Three-photon Rabi model with a Kerr term: can a converged truncation be trusted?

A doublet (σz = ±1, σ₊ = σ₋† = |↑⟩⟨↓|) couples to an untruncated oscillator a. In units of a's quantum,
H = a†a + 1.5σz + 0.0005a†²a² + 0.02(a³ + a†³)(σ₊ + σ₋).
Among the states that H connects to |0,↓⟩ (no quanta), the lowest level seems to settle when a few are kept. Is that plateau the sector's ground energy?

Bounds are rounded outwards (lower ones down, upper ones up). Gaps and percentages come from the printed numbers, and the percentage for the plateau is rounded up.

a³σ₊ annihilates |0,↓⟩, and a†³σ₊ and a†³σ₋ alternately generate |0,↓⟩, |3,↑⟩, |6,↓⟩, |9,↑⟩, |12,↓⟩, …. In this chain d(n) = ⟨n|H|n⟩ and β(n) = ⟨n−1|H|n⟩², counting sites from 0.
|6j,↓⟩: d(2j) = 6j − 1.5 + 0.0005(6j)(6j−1) = 0.018j² + 5.997j − 1.5, β(2j) = 0.0004(6j)(6j−1)(6j−2).
|6j+3,↑⟩: d(2j+1) = (6j+3) + 1.5 + 0.0005(6j+3)(6j+2) = 0.018j² + 6.015j + 4.503, β(2j+1) = 0.0004(6j+3)(6j+2)(6j+1).
Thus d = −1.5, 4.503, 4.515, 10.536, 10.566, 16.605, 16.653, 22.71, … and β = 0, 0.0024, 0.048, 0.2016, 0.528, 1.092, 1.9584, 3.192, ….

Cut after sites 1, 2, 3, 4, 6 and 8, the chain gives the upper bounds −1.50039977, −1.50040030, −1.50040030, −1.50040030, −1.50040030 and −1.50040030.

Further along, a flat wave of alternating sign has about this energy:
n | (d(n) + d(n+1))/2 | β(n+1) | β(n+2) | mean d minus both √β
2 | 7.5255 | 0.2016 | 0.528 | 6.35
4 | 13.5855 | 1.092 | 1.9584 | 11.1
10 | 31.9815 | 13.0944 | 17.136 | 24.2
20 | 63.3615 | 95.3064 | 109.824 | 43.1
40 | 128.8215 | 726.2904 | 781.2 | 73.9
100 | 346.8015 | 11017.3224 | 11348.928 | 135
200 | 782.1015 | 87266.6424 | 88577.808 | 189
400 | 1922.7015 | 694661.2824 | 699875.568 | 253

For any weight q > 0, a link can lower the energy by at most qψ(n)² + (β/q)ψ(n−1)², by a completed square. So H ≥ diag R, with R(n) = d(n) − q(n) − β(n+1)/q(n+1) and q(0) = 0. The weights q(2j) = 0.0005(6j)(6j−1) and q(2j+1) = 0.0005(6j+3)(6j+2) give
R(2j) = 0.018j² + 5.997j − 1.5 − 0.0005(6j)(6j−1) − 0.8(6j+1) = 1.2j − 2.3,
R(2j+1) = 0.018j² + 6.015j + 4.503 − 0.0005(6j+3)(6j+2) − 0.8(6j+4) = 1.2j + 1.3.
So the lowest energy is E ≥ R(0) = −2.3.

Now keep up to 4 sites exact. Beyond site 3, R(n) ≥ R(4) = 0.1 ≥ x = −1.50042, so there the pivots of H − x, eliminated inwards by p(n) = d(n) − x − β(n+1)/p(n+1), are at least q(n). From q(4) = 0.066, rounding down:
p(3): 12.03642 − 0.528/0.066 → 4.03642
p(2): 6.01542 − 0.2016/4.03642 → 5.96547
p(1): 6.00342 − 0.048/5.96547 → 5.99537
p(0): 0.00042 − 0.0024/5.99537 → 0.00001
All are positive, so E ≥ −1.50042. Each row below is a separate certificate, whose pivots keep more digits than the worked ones. With S = d(0) − E ≈ 4.00e-4:
last site kept | lower (pivots) | upper (chain cut there) | gap/S | time
1 | −1.50086 | −1.50039 | 1.2 | 6 ms
2 | −1.5004077 | −1.5004003 | 0.019 | 5 ms
3 | −1.5004003100 | −1.5004003070 | 7.5e-6 | 6 ms

So the plateau is the lowest level, to within 0.003% of S. The last trial state peaks on site 0, |0,↓⟩, with ⟨a†a⟩ ≈ 2.01e-4 and ⟨σz⟩ ≈ −1.000 (uncertified). The first bound is short by 199900% of S.